A three-state model of the C1–O3 spin correlation in acetaldehyde enolate, bounded by hand

Acetaldehyde enolate, C₂H₃O⁻, is the planar all-trans zigzag CH₂–CH–O, numbered 1 to 3 in that order. Its chain bonds lie in the yz plane at ±30° to +y, with the even atoms towards +z, and all its angles are 120°. It has C1–C2 = 1.39, C2–O3 = 1.27 and C–H = 1.09 Å. Take the Coulomb Hamiltonian Ĥ of 4 π electrons (20 more are frozen) in 3 orbitals: π₁² π₂² of Hartree–Fock (RHF) in cc-pVDZ, and the virtual π combination closest to the STO-3G space. A is the C1–O3 spin correlation, the scalar product of the π spins on the two atoms. Atomic orbitals are the valence STO-3G functions, projected on the active orbitals and Löwdin-orthogonalized.

Keep only the RHF determinant Φ and the normalized parts π₂² → π₃² of ĤΦ and π₁ → π₃ of AΦ. In that order, rounding defines a finite model. With rows separated by semicolons, the energy above Φ's, in 0.01 Eh, is
H = [0, 9, 0; 9, 77, −11; 0, −11, 58],
and A = −0.0633 + 0.01B, with
B = [0, 14, 11; 14, −23, −23; 11, −23, −12].
Enclose ⟨B⟩ in the lowest eigenvector ψ of H, whose eigenvalue is E₀. Bounds are rounded outwards.

The bounds on s² and 2sΔ, and the second proof's energy U, are rounded up before they are used. Widths and the percentage come from the printed numbers.

Without its first row and column, H has Gershgorin discs that start at 77 − 11 = 66 and 58 − 11 = 47. By interlacing, its second eigenvalue is at least β = 47. The discs of B give −60 ≤ B ≤ 25. A trial vector with mean energy U and variance σ² is within an angle of ψ whose sine s obeys s² ≤ σ²/(σ² + (β − U)²). If B has mean b and variance Δ² in it, splitting ψ along and across it gives b − 2sΔ − s²(b + 60) ≤ ⟨B⟩ ≤ b + 2sΔ + s²(25 − b).

Φ itself has U = b = 0, σ² = 9² = 81 and Δ² = 14² + 11² = 317. So s² ≤ 81/(81 + 47²) ≈ 0.0354, 2sΔ ≤ 6.70, and ⟨B⟩ lies in [−9, 8].

First-order perturbation theory gives (1, −9/77, 0/58), and 20 times that rounds to v = (20, −2, 0). Then v·v = 404, Hv = (−18, 26, 22) and Bv = (−28, 326, 266), so U = −412/404 ≈ −1.01980, σ² = 1484/404 − U² ≈ 2.6333, b = −1212/404 ≈ −3.000 and Δ² = 177816/404 − b² ≈ 431.1. So s² ≤ 2.6333/(2.6333 + 48.02²) ≈ 0.00115, 2sΔ ≤ 1.41, and ⟨B⟩ lies in [−4.5, −1.5].

Correcting each entry but the first by its residual over H_ii − U gives (20, −2 − 24/78, −22/59), and 5 times that rounds to v = (100, −12, −2). Then v·v = 10148, Hv = (−108, −2, 16) and Bv = (−190, 1722, 1400), so U = −10808/10148 ≈ −1.0650374, σ² = 11924/10148 − U² ≈ 0.040705, b = −42464/10148 ≈ −4.184 and Δ² = 4961384/10148 − b² ≈ 471.4. So s² ≤ 0.040705/(0.040705 + 48.065²) ≈ 1.77×10⁻⁵, 2sΔ ≤ 0.183, and ⟨B⟩ lies in [−4.37, −4.00].

Correcting each entry but the first by its residual over H_ii − U gives (100, −12 + 14.8/78.1, −2 − 13.9/59.1), and 5 times that rounds to v = (500, −59, −11). Then v·v = 253602, Hv = (−531, 78, 11) and Bv = (−947, 8610, 6989), so U = −270223/253602 ≈ −1.065539704, σ² = 288166/253602 − U² ≈ 0.00091744, b = −1058369/253602 ≈ −4.173 and Δ² = 123875030/253602 − b² ≈ 471.0. So s² ≤ 0.00091744/(0.00091744 + 48.066²) ≈ 3.98×10⁻⁷, 2sΔ ≤ 0.0274, and ⟨B⟩ lies in [−4.201, −4.145].

A second proof needs no gap. If H + λB − L is positive, its mean in ψ gives λ⟨B⟩ ≥ L − E₀ ≥ L − U, with U = −1.06553 from the last v. Each L is just under the lowest eigenvalue of H + λB, found numerically, at the best of 12 round λ of each sign. For λ = 0.002 and L = −1.07397 that matrix is [1.07397, 9.028, 0.022; 9.028, 78.02797, −11.046; 0.022, −11.046, 59.04997]. Eliminating from the last row up, exactly but shown rounded, leaves [1.073962, 9.032115; 9.032115, 75.961684], and finally 1.073962 − 9.032115²/75.961684 ≈ 1×10⁻⁵. All pivots are positive, so ⟨B⟩ ≥ (−1.07397 + 1.06553)/0.002 = −4.22.

For λ = −0.002 and L = −1.05722 that matrix is [1.05722, 8.972, −0.022; 8.972, 78.10322, −10.954; −0.022, −10.954, 59.08122]. Eliminating from the last row up, exactly but shown rounded, leaves [1.057212, 8.967921; 8.967921, 76.072285], and finally 1.057212 − 8.967921²/76.072285 ≈ 1×10⁻⁵. All pivots are positive, so ⟨B⟩ ≤ (−1.05722 + 1.06553)/(−0.002) = −4.155.

The first proof's best interval is 1.2 times narrower than the second's. Together they put ⟨B⟩ in [−4.201, −4.155], and this model's ⟨A⟩ in [−0.10531, −0.10485]. Diagonalization (uncertified) gives E₀ = −1.06555, a second eigenvalue of 53.2 against β = 47, and ⟨B⟩ = −4.188, of whose size the width is 1.1%. With all ¹A′ states of these orbitals, ⟨A⟩ would be −0.088; the bounds cover neither the truncation nor the rounding.